From density inequalities to an energy bound: the mendelevium atom

The mendelevium atom has 101 electrons and a fixed nucleus, with H = Σᵢ(−½∇ᵢ² − 101/rᵢ) + W (continuum, nonrelativistic, atomic units), where W sums 1/rᵢⱼ over 5050 pairs. A state with density ρ has kinetic energy T ≥ K∫ρ^(5/3) with K = 2.235 (Lieb–Thirring, with Frank, Hundertmark, Jex and Nam's constant), and ⟨W⟩ ≥ D(ρ) − C∫ρ^(4/3) with C = 1.68 (Lieb–Oxford), where D is the Hartree energy. Use them to bound Md's lowest energy E.

Bounds are rounded outwards (lower ones down, upper ones up). Gaps and percentages come from the printed numbers.

The Hartree–Fock determinant [Rn] 5f¹⁴ 7s ²S gives E ≤ −32031. It has T = 32031 against K∫ρ^(5/3) = 23870, and a repulsion 504 below its Hartree energy against the allowance C∫ρ^(4/3) = 1108 (ρ spherically averaged). So Lieb–Thirring gives away 8161, or 25% of T, and Lieb–Oxford 604.

Without W, Lieb–Thirring gives E ≥ −1.471 × 101² × 101^(1/3) ≥ −69882, where the exact shells give −101²(2/2 + 8/8 + 18/18 + 32/32 + 41/50) ≥ −49169. To keep W, use D(ρ) ≥ ∫Vρ − D(σ), which drops D(ρ − σ) ≥ 0. Here σ is a sum of Gaussians of charges q and radii a, with the potential V = Σq erf(r/a)/r. Then E ≥ 101μ − D(σ) + ∫min[Kρ^(5/3) − Cρ^(4/3) − (101/r − V + μ)ρ], minimized over ρ at each point. With (q, a) = (2.9, 0.011), (16, 0.055), (39.5, 0.18), (39.9, 0.59) and μ = −1.5, E ≥ −48380. That beats the bare shells by 789.

Instead, apply Lieb–Thirring only to a share ε of T, just to tame the concave term, and keep the rest exact. As f(ρ) = εKρ^(5/3) − Cρ^(4/3) ≥ −C²ρ/(4εK), that costs about εT + 101C²/(4εK) = 32031ε + 31.9/ε, which suggests ε ≈ 0.032. The full bound is best at ε = 0.031, which leaves 101 electrons in h = −0.4845∇² − 101/r + V − C²/(0.124K), a shift of about 10.2. Then (q, a) = (2, 0.011), (12, 0.055), (33, 0.18), (34, 0.51), (18.6, 1.3) gives D(σ) ≤ 12536.89 (the unrounded sum of self-energies near 145, 1045, 2414, 904, 106 and cross terms near 483, 413, 150, 32.3, 2374, 897, 194, 2341, 528, 511) and, per electron, the lower bounds 1s² −4600.45, 2s² −815.29, 2p⁶ −791.21, 3s² −217.54, 3p⁶ −205.51, 3d¹⁰ −182.46, 4s² −64.31, 4p⁶ −58.57, 4d¹⁰ −47.68, 4f¹⁴ −32.71, 5s² −21.50, 5p⁶ −19.18, 5d¹⁰ −15.06, 6s² −11.47, 6p⁶ −10.87, 7s² −10.40, 5f¹³ −10.36, so E ≥ −21038.58 − 12536.89 ≥ −33576.

A better line under f is a tangent to its convex envelope g, taken at the local value of σ: f(ρ) ≥ g(σ) + g′(σ)(ρ − σ). For ε = 0.046, g = f above ρ = (C/(2εK))³ = 545, where the determinant has about 25 electrons. Now h = −0.477∇² − 101/r + V + g′(σ), with (q, a) = (0.16, 0.0044), (1.2, 0.01), (5.5, 0.035), (16.1, 0.095), (37.7, 0.25), (37.1, 0.83). The tables give its terms at a few radii (adding V's parts as rounded), and then its filled levels beside the unscreened ones.

r | σ | V | g′(σ)
0.01 | 106000 | 16 + 101 + 173 + 191 + 170 + 50 = 701 | 278
0.03 | 14600 | 5 + 40 + 142 + 185 + 169 + 50 = 591 | 47.6
0.1 | 1500 | 2 + 12 + 55 + 139 + 162 + 50 = 420 | −3.19
0.3 | 113 | 0.5 + 4.0 + 18.3 + 53.7 + 114.4 + 48.3 = 239.2 | −6.86
1 | 2.73 | 0.2 + 1.2 + 5.5 + 16.1 + 37.7 + 33.8 = 94.5 | −6.86
3 | under 0.001 | 0.05 + 0.40 + 1.83 + 5.37 + 12.57 + 12.37 = 32.59 | −6.86
10 | under 0.001 | 0.02 + 0.12 + 0.55 + 1.61 + 3.77 + 3.71 = 9.78 | −6.86

subshell | electrons | −101²/(1.908n²) | determinant's orbital energy | level ≥
1s | 2 | −5346 | −4509 | −4417.69
2s | 2 | −1337 | −804 | −791.13
2p | 6 | −1337 | −779 | −769.44
3s | 2 | −594 | −211 | −210.84
3p | 6 | −594 | −199 | −199.87
3d | 10 | −594 | −176 | −179.24
4s | 2 | −334 | −57.0 | −60.06
4p | 6 | −334 | −51.1 | −54.71
4d | 10 | −334 | −40.2 | −44.59
4f | 14 | −334 | −24.9 | −30.21
5s | 2 | −214 | −12.8 | −18.56
5p | 6 | −214 | −10.3 | −16.33
5d | 10 | −214 | −5.92 | −12.31
6s | 2 | −149 | −1.61 | −8.44
6p | 6 | −149 | −0.876 | −7.98
7s | 2 | −109 | −0.134 | −7.50
5f | 13 | −214 | −0.594 | −7.49

With D(σ) ≤ 12613.19 (the unrounded sum of self-energies near 2.32, 57.4, 345, 1089, 2268, 662 and cross terms near 19.8, 28.1, 30.6, 27.2, 8.07, 205, 228, 204, 60.5, 987, 927, 277, 2561, 807, 1821) and ∫[σg′(σ) − g(σ)] ≤ 443.65, E ≥ −20200.13 − 12613.19 − 443.65 ≥ −33257. Other shares, with σ refitted, give:

ε | constant shift: E ≥ | tangent: E ≥ | gain
0.01 | −35045 | −35034 | 11
0.02 | −33776 | −33690 | 86
0.09 | −35012 | −33481 | 1531
0.2 | −39582 | −34436 | 5146

Evaluating each step in the determinant splits the gap (uncertified):

step | constant, ε = 0.031 | tangent, ε = 0.046
Lieb–Oxford | 604 | 604
Lieb–Thirring on εT | 253 | 375
replacing f by a line | 661 | 229
D(ρ − σ) | 7 | 6
the rest (orbital relaxation, mesh and rounding) | 20 | 12

The pointwise, constant and tangent bounds miss the determinant by 51%, 4.8% and 3.8% of its energy. In the last, Lieb–Oxford causes 49% of the gap. The bound −33257 closes 93% of the bare shells' gap. Onsager's smearing, which needs no share of T, gives the best bound, E ≥ −32523. The pointwise, constant and tangent bounds took 0.4, 1 and 8 seconds, but the constant one started from the σ of Onsager's bound, which took 5.